The saturation field of the extended Hubbard model on a chain with four-rings, hexagons and five sites per cell

Spin-½ electrons move on an infinite one-dimensional lattice with sites A, B, C, D and E in each cell. Each cell's bonds, with the far end's cell offset in brackets, are of four types:
  α: A–B, B–C
  β: A–D, C–D
  γ: D–E, E–D(1)
  δ: B–A(1), C–B(1)
Coordination numbers are 3 for A and C, 4 for B and D, and 2 for E.

  H = Σ_bonds [−t T_ij + V q_i q_j] + Σ_sites (U/2) q_i²,

with T_ij = Σ_σ (c†_iσ c_jσ + h.c.) and q_i = n_i − 1. Here t = 1, V = 1 and U = 2. There is n = 1 electron per site. A field adds −ω times the total Sᶻ. What is the least ω = ω_c at which the state with all spins up is a ground state?

Bounds are rounded outwards (lower ones down, upper ones up), and Lanczos's values of Δ up. Percentages come from the printed bounds.

A lower bound on ω_c. The polarized state cannot hop, and is an eigenstate of H with energy 0 per site. If one flipped spin changes H by Δ, a dilute gas of them wins for ω < −Δ. Apply −2 S⁻_A + 3 S⁻_B − 2 S⁻_C + 2 S⁻_D − S⁻_E, summed over the cells R with phase exp(ikR) at k = 0. Lanczos's recursion from this state has the diagonal elements 0, 1, 23958/11993, ≈1.9616, ≈2.0363 and squared couplings 150/11, 11993/825, ≈13.188, ≈10.212. Numbers marked ≈ are rounded from exact fractions, which the later steps use. Two vectors give Δ = 0.5 − √(0.25 + 150/11) ≤ −3.2264, and further ones −4.3861, −4.8167 and −4.9558.
A larger basis has every configuration, up to translation, that H reaches in a few steps from a flip within one site. With 137 of them, the lowest Δ is about −5.010 at k = 0, −4.960 at π/6, −4.813 at π/3, −4.575 at π/2, −4.258 at 2π/3, −3.906 at 5π/6 and −3.711 at π. At k = 0 the proved bounds are:
steps | configurations | ω_c is at least
1 | 21 | 3.2291
2 | 51 | 4.4184
3 | 83 | 4.8610
4 | 113 | 4.9744
6 | 163 | 5.0254
9 | 237 | 5.0382
12 | 313 | 5.0397
The flip can also fall apart. A hole at k = 0 changes H by at most −2.3351, and a distant down electron at k = 0 by at most −2.3351, so ω_c ≥ 4.6702, which is no better.

An upper bound. Spread the terms of one cell of H − ωSᶻ over equivalent places in a cluster operator h, or in several (I, II, …). The whole is then a positive sum of symmetric copies of these, so if all spins up is lowest in each, it is an exact ground state. The table has the least ω for which this was proved, with each type of term's total shared equally and with the shares optimized. In equal sharing, each of several clusters counts once for every symmetric copy that it has per cell. The equivalent sites are A ~ C. Sites are named by position, so B1 is site B of cell 1.
row | sites | bonds | equal weights | optimized | excess over 5.0397 | seconds
(a) | A0 B0; A0 D0; D0 E0; B0 A1 | 1α; 1β; 1γ; 1δ | 7.680 | 7.204 | 43% | 0.1
(b) | A0 B0 D0; C0 D0 E0; B0 C0 A1 | 1α 1β; 1β 1γ; 1α 1δ | 9.727 | 6.368 | 26% | 0.4
(c) | A0 B0 D0; D0 E0 D1; B0 C0 B1 | 1α 1β; 2γ; 1α 1δ | 7.988 | 6.363 | 26% | 0.3
(d) | B0 C0 D0 E0; B0 C0 A1 B1 | 1α 1β 1γ; 2α 2δ | 8.119 | 6.063 | 20% | 0.3
(e) | B0 C0 D0 B1; D0 E0 D1 E1 | 1α 1β 1δ; 3γ | 6.856 | 5.997 | 19% | 0.3
(f) | B0 C0 D0 E0 A1 | 1α 1β 1γ 1δ | 6.445 | 6.137 | 22% | 0.2
(g) | B0 C0 D0 E0 B1 | 1α 1β 1γ 1δ | 5.915 | 5.915 | 17% | 0.1
(h) | A0 B0 C0 D0 E0 A1 | 2α 2β 1γ 1δ | 6.053 | 5.889 | 17% | 0.5
(i) | B0 C0 D0 E0 B1 D1 | 1α 1β 2γ 1δ | 6.455 | 5.823 | 16% | 0.6
(j) | B0 C0 D0 E0 A1 B1 D1 | 2α 2β 2γ 2δ | 5.637 | 5.637 | 12% | 1

Row (a), with sites numbered from 1 as listed, has bonds α 12 in I, β 12 in II, γ 12 in III and δ 12 in IV. At ω = 7.21, take
  h on I = −2 T_12 + 1.444 q_1² + 0.241 q_2² + 2 q_1 q_2 − 4.807 Sᶻ_1 − 3.605 Sᶻ_2.
  h on II = −2 T_12 − 0.37 q_1² + 1.825 q_2² + 2 q_1 q_2 − 4.806 Sᶻ_1 − 3.817 Sᶻ_2.
  h on III = −2 T_12 − 0.825 q_1² + q_2² + 2 q_1 q_2 − 3.393 Sᶻ_1 − 7.21 Sᶻ_2.
  h on IV = −2 T_12 + 0.926 q_2² + 0.759 q_1² + 2 q_1 q_2 − 4.807 Sᶻ_2 − 3.605 Sᶻ_1.
All spins up has −4.206, −4.3115, −5.3015 and −4.206. With Sᶻ lower by ½, 1, 3/2, … the lowest levels exceed that by about 0.75, 0.004, 5.13, 8.41 on I; 0.71, 0.003, 4.78, 8.62 on II; 0.002, 0.005, 6.04, 10.60 on III; 0.91, 0.004, 5.14, 8.41 on IV. So ω_c ≤ 7.21. The table's 7.204 has a separate certificate, not shown, with less rounded coefficients.

Row (c) has bonds α 12, β 13 in I, γ 12 23 in II and α 12, δ 23 in III. At ω = 6.37, take
  h on I = −0.853 T_12 − 2 T_13 + 0.749 q_1² − 0.237 q_2² + 1.062 q_3² + 0.656 q_1 q_2 + 2 q_1 q_3 − 6.057 Sᶻ_1 − 1.358 Sᶻ_2 − 3.778 Sᶻ_3.
  h on II = −2(T_12 + T_23)/2 − 0.062(q_1² + q_3²)/2 + q_2² + 2(q_1 q_2 + q_2 q_3)/2 − 2.592(Sᶻ_1 + Sᶻ_3)/2 − 6.37 Sᶻ_2.
  h on III = −1.147 T_12 − 2 T_23 + 1.251 q_2² + 0.05 q_1² + 1.187 q_3² + 1.344 q_1 q_2 + 2 q_2 q_3 − 6.683 Sᶻ_2 − 1.828 Sᶻ_1 − 3.184 Sᶻ_3.
All spins up has −5.5965, −4.481 and −5.8475. The levels exceed that by about 0.12, 0.004, 0.78, 1.81, 7.34, 11.19 on I; 0.12, 0.003, 0.57, 1.32, 5.93, 8.96 on II; 0.43, 0.005, 1.07, 2.10, 7.95, 11.70 on III. So ω_c ≤ 6.37. The table's 6.363 has a separate certificate.

Row (h) has bonds α 12 23, β 14 34, γ 45, δ 26. At ω = 5.89, take
  h = −2(T_12 + T_23)/2 − 2(T_14 + T_34)/2 − 2 T_45 − 2 T_26 + 1.313(q_1² + q_3²)/2 + 0.687 q_6² + q_2² + q_4² + q_5² + 2(q_1 q_2 + q_2 q_3)/2 + 2(q_1 q_4 + q_3 q_4)/2 + 2 q_4 q_5 + 2 q_2 q_6 − 6.849(Sᶻ_1 + Sᶻ_3)/2 − 4.931 Sᶻ_6 − 5.89 Sᶻ_2 − 5.89 Sᶻ_4 − 5.89 Sᶻ_5.
All spins up has −14.725. The levels exceed that by about 0.48, 0.002, 1.19, 1.40, 3.33, 4.92, 7.10, 8.96, 14.65, 18.97, 24.88, 29.45. So ω_c ≤ 5.89. The table's 5.889 has a separate certificate.

Row (i) has bonds α 12, β 23, γ 34 46, δ 25. At ω = 5.83, take
  h = −2 T_12 − 2 T_23 − 1.074 T_34 − 0.926 T_46 − 2 T_25 + 2 q_2² + 0.5 q_1² + 0.5 q_5² + 1.143 q_3² − 0.143 q_6² + q_4² + 2 q_1 q_2 + 2 q_2 q_3 + 1.76 q_3 q_4 + 0.24 q_4 q_6 + 2 q_2 q_5 − 11.66 Sᶻ_2 − 2.915 Sᶻ_1 − 2.915 Sᶻ_5 − 5.046 Sᶻ_3 − 0.784 Sᶻ_6 − 5.83 Sᶻ_4.
All spins up has −14.575. The levels exceed that by about 0.002, 0.006, 0.03, 0.23, 1.74, 2.98, 5.11, 6.35, 10.79, 13.77, 22.93, 29.15. So ω_c ≤ 5.83. The table's 5.823 has a separate certificate.

Result: 5.0397 ≤ ω_c ≤ 5.637. So no larger complex can lie more than 0.5973 per flip below the best of the trial states. The upper bound comes from row (j), by a separate certificate that is not shown.